The three lowest ³P° levels of C⁴⁺, with the repulsion screened at κ = 3

Two electrons move in continuous space around a fixed nucleus of charge 6. In atomic units,
H = p₁²/2 + p₂²/2 − 6/r₁ − 6/r₂ + exp(−3r₁₂)/r₁₂.
The ³P° sector has L = 1, odd parity and antisymmetry in the positions of 1 and 2. Its continuum starts at E∞ = −18, the 1s energy of C⁵⁺. Enclose its lowest levels E₁ ≤ E₂ ≤ E₃, relative to the binding energies Bₖ = E∞ − Eₖ, taking the bound on E₄ from a homotopy.

Bounds and the final ranges are rounded outwards (lower ends down, upper ends up), but Ritz values along the path to the nearest. Gaps, shortfalls and margins come from the printed numbers, unless stated otherwise.

The start. Dropping exp(−3r₁₂)/r₁₂ leaves the hydrogenic H(0), whose lowest ³P° levels are at least −22.500 (1s2p), −20.000 (1s3p), −19.125 (1s4p), −18.720 (1s5p), −18.500 (1s6p), −18.368 (1s7p), −18.282 (1s8p), −18.223 (1s9p) and −18.180 (1s10p).

The homotopy. H(t) = H(0) + t × exp(−3r₁₂)/r₁₂ increases with t, so a lower bound on a level holds for all later t. Each step picks a t at which level j is still under the known bound ρ on level j + 1, and bounds level j by Temple's inequality, Eⱼ ≥ ⟨H⟩ − σ²/(ρ − ⟨H⟩), for a function of 161 terms with variance σ². It starts from H(0)'s level 5 less a small allowance, and rounds each bound down:
t | known | ⟨H(t)⟩ | σ² | new
1 | E₅ ≥ −18.501 | −18.70987 | 2.38e-5 | E₄ ≥ −18.71
So the index falls from 5 to 4, and that level's Ritz value at t = 1 is −18.710.

The lowest Ritz values along the path, in the homotopy's space of 161 terms:
t | E₁ | E₂ | E₃ | E₄
0 | −22.500 | −20.000 | −19.125 | −18.720
0.25 | −22.445 | −19.987 | −19.120 | −18.717
0.5 | −22.392 | −19.975 | −19.115 | −18.715
0.75 | −22.341 | −19.962 | −19.110 | −18.712
1 | −22.291 | −19.950 | −19.105 | −18.710

Temple and Lehmann. Take the bound on E₄ as ρ = −18.71. No level lies between E₃ and ρ, so (H − E₃)(H + 18.71) ≥ 0. Any ψ with ⟨H⟩ < −18.71 and variance σ² then gives E₃ ≥ ⟨H⟩ − σ²/(−18.71 − ⟨H⟩). Temple's bound uses the third Rayleigh–Ritz function, and Lehmann's the function that maximizes the right-hand side, among
ψ = [w₂P(Ω) + w₁P(Ω − 2)] exp(−6r₁ − 1.2r₂) + w₂P(Ω − 2) exp(−9r₁ − 9r₂) − (1 ↔ 2),
where wⱼ = xⱼ + iyⱼ, and each P(n) is any polynomial of degree n in r₁, r₂, r₁₂ (absent for n < 0). The table gives the Ritz upper bound, that function's variance, the two lower bounds, and the gap from Lehmann to Ritz.
Ω | terms | Ritz | σ² | Temple | Lehmann | gap/B₃ | seconds
1 | 4 | −2.4 | 122 | – | – | – | 0.04
2 | 12 | −19.039 | 0.126 | −19.43 | −19.137 | 0.089 | 0.1
3 | 28 | −19.097 | 0.0647 | −19.27 | −19.127 | 0.027 | 0.3
4 | 55 | −19.1045 | 0.00449 | −19.116 | −19.1066 | 0.0019 | 0.5
5 | 96 | −19.10486 | 3.82e-4 | −19.10583 | −19.10505 | 1.7e-4 | 1
6 | 154 | −19.104867 | 8.99e-5 | −19.10510 | −19.104925 | 5.2e-5 | 3
Up to Ω = 1 the Ritz value exceeds −18.71, so no lower bound is given. Interval arithmetic certifies −19.104925 ≤ E₃ ≤ −19.104867, and the upper bound gives the scale B₃ ≈ 1.105.

A certificate of 10 terms:
ψ = (1 − 1.53r₂ + 0.565r₂² − 0.000283r₁₂² − 0.0453r₂³ + 0.000134r₂r₁₂²) w₂ exp(−6r₁ − 1.2r₂) + (−0.00848 + 0.00427r₂) w₁ exp(−6r₁ − 1.2r₂) + (−0.319r₂ + 0.513r₁₂) w₂ exp(−9r₁ − 9r₂) − (1 ↔ 2)
has ⟨H⟩ ≈ −19.0981 and σ² ≈ 0.0126. Subtracting 0.0126/0.3881 gives E₃ ≥ −19.131, which is 0.024 B₃ short of the upper bound. Refitting without each term in turn, with unrounded coefficients, multiplies the shortfall by 1.7, 1.5, 1.3, 1.0, 1.1, 1.0, 1.1, 1.1, 1.1, 1.3. With so few terms the bound is still weaker than H(0)'s −19.125.

Where the slack in E₃ is. By quadrature, each range of the larger distance holds these shares of the Ritz function's probability and variance:
max(r₁, r₂) | probability at Ω = 5 | σ² at Ω = 2 | σ² at Ω = 5
below 0.08 | < 0.1% | 4.5% | 4.4%
0.08 to 0.6 | 2.9% | 71.6% | 71.7%
0.6 to 4 | 45.0% | 19.4% | 21.6%
4 to 10 | 52.1% | 4.4% | 1.9%
above 10 | < 0.1% | 0.1% | 0.4%

Level 2. The lower bound on E₃, rounded down, now serves as ρ = −19.105, with
ψ = [w₂P(Ω) + w₁P(Ω − 2)] exp(−6r₁ − 2.8r₂) + w₂P(Ω − 2) exp(−9r₁ − 9r₂) − (1 ↔ 2).
Ω | terms | Ritz | σ² | Temple | Lehmann | gap/B₂ | seconds
1 | 4 | −19.1206 | 5.87 | −396 | −22.4 | 1.7 | 0.03
2 | 12 | −19.8766 | 1.20 | −21.5 | −20.13 | 0.13 | 0.1
3 | 28 | −19.9434 | 0.185 | −20.17 | −19.957 | 0.0070 | 0.2
4 | 55 | −19.9494 | 0.0172 | −19.970 | −19.9506 | 6.2e-4 | 0.4
5 | 96 | −19.949844 | 0.00107 | −19.9512 | −19.949920 | 3.9e-5 | 1
6 | 154 | −19.9498614 | 5.36e-5 | −19.949925 | −19.9498691 | 3.9e-6 | 2
At Ω = 2, by the unrounded values, Lehmann gives up about 0.037 in ⟨H⟩ to cut σ² from 1.20 to 0.207. So −19.9498691 ≤ E₂ ≤ −19.9498614, and the upper bound gives the scale B₂ ≈ 1.950.

A certificate of 9 terms:
ψ = (1 − 0.47r₂ + 0.13r₁₂ + 0.2r₂² − 0.095r₁₂² − 0.72r₂³ + 0.021r₁₂³) w₂ exp(−6r₁ − 2.8r₂) + (−0.089 − 0.26r₁) w₂ exp(−9r₁ − 9r₂) − (1 ↔ 2)
has ⟨H⟩ ≈ −19.9302 and σ² ≈ 0.0255. Subtracting 0.0255/0.8252 gives E₂ ≥ −19.962, which is 0.0062 B₂ short of the upper bound. Refitted without each term in turn, the shortfall grows by factors of 60, 2.1, 2.8, 1.1, 1.8, 14, 1.4, 1.3, 1.2.

What mattered for E₂. With the space at Ω = 5 restricted in one way at a time, the unrounded bounds lie this far from the unrounded Ritz value at Ω = 6, in units of B₂:
restriction | terms | Ritz above | Lehmann below
full space | 96 | 8.6e-6 | 3.0e-5
without exp(−9r₁ − 9r₂) | 76 | 2.9e-5 | 1.3e-4
no r₁₂ in P | 41 | 1.0e-4 | 0.0079
even powers of r₁₂ in P | 60 | 3.2e-5 | 0.0045
P linear in r₁₂ | 68 | 1.3e-5 | 8.1e-4
P quadratic in r₁₂ | 84 | 8.8e-6 | 9.4e-5
only the factor w₂ | 76 | 1.1e-5 | 3.4e-5

Level 1. The lower bound on E₂, rounded down, now serves as ρ = −19.95, with
ψ = [w₂P(Ω) + w₁P(Ω − 2)] exp(−6r₁ − 4.2r₂) + w₂P(Ω − 2) exp(−9r₁ − 9r₂) − (1 ↔ 2).
Ω | terms | Ritz | σ² | Temple | Lehmann | gap/B₁ | seconds
0 | 1 | −21.38 | 10.5 | −28.8 | −28.8 | 1.7 | 0.02
1 | 4 | −22.20 | 1.45 | −22.85 | −22.44 | 0.056 | 0.03
2 | 12 | −22.285 | 0.239 | −22.39 | −22.297 | 0.0028 | 0.1
3 | 28 | −22.29057 | 0.0168 | −22.2978 | −22.29124 | 1.6e-4 | 0.2
4 | 55 | −22.290764 | 6.53e-4 | −22.29105 | −22.290836 | 1.7e-5 | 0.5
5 | 96 | −22.2907699 | 5.69e-5 | −22.290795 | −22.290782 | 2.8e-6 | 1
At Ω = 2, by the unrounded values, Lehmann gives up about 0.012 in ⟨H⟩ to cut σ² from 0.239 to 0.0514. So −22.290782 ≤ E₁ ≤ −22.2907699, and the upper bound gives the scale B₁ ≈ 4.291.

A certificate of 8 terms:
ψ = (1 + 1.3r₂ + 0.21r₁₂ + 0.82r₂² − 0.13r₁r₂ + 0.13r₁r₁₂ − 0.11r₁₂² + 0.7r₂³) w₂ exp(−6r₁ − 4.2r₂) − (1 ↔ 2)
has ⟨H⟩ ≈ −22.28784 and σ² ≈ 0.0138. Subtracting 0.0138/2.33784 gives E₁ ≥ −22.2938, which is 7.1e-4 B₁ short of the upper bound. Refitted without each term in turn, the shortfall grows by factors of 220, 42, 6.9, 3.1, 1.3, 1.4, 2.9, 3.2.

Uncertified moments of three trial functions for E₁, where a cusp is the mean logarithmic slope of ψ at contact:
function | Ritz, Ω = 2 | Lehmann, Ω = 2 | Ritz, Ω = 5
⟨r₁⟩ = ⟨r₂⟩ | 0.5546 | 0.5351 | 0.5617
⟨r₁₂⟩ | 0.9205 | 0.8848 | 0.9341
⟨1/r₁₂⟩ | 1.308 | 1.354 | 1.298
cusp in r₁ (Kato's value: −6) | −6.015 | −6.000 | −6.000

What the starting level buys:
start at t = 0 | steps in t | E₄ ≥ | margin over E₃'s upper bound, in B₃
E₄ ≥ −18.72 | none | −18.72 | 0.35
E₅ ≥ −18.501 | 1 | −18.71 | 0.36
E₆ ≥ −18.368 | 1, 1 | −18.71 | 0.36
E₇ ≥ −18.282 | 1, 1, 1 | −18.71 | 0.36
E₈ ≥ −18.223 | 1, 1, 1, 1 | −18.71 | 0.36
E₉ ≥ −18.18 | 1, 1, 1, 1, 1 | −18.71 | 0.36

What follows. One unit of energy is about 27.211 eV, and the approximate values come from the lower ends. The last 2 columns show how far each lower bound falls short of the best upper one, divided by that level's scale.
k | Bₖ | ≈ Bₖ in eV | H(0) | Lehmann
1 | 4.2907699 to 4.2907820 | 117 | 0.049 | 2.8e-6
2 | 1.9498614 to 1.9498691 | 53.1 | 0.026 | 3.9e-6
3 | 1.104867 to 1.104925 | 30.1 | 0.018 | 5.2e-5
The fourth ³P° level is bound by at most 0.71.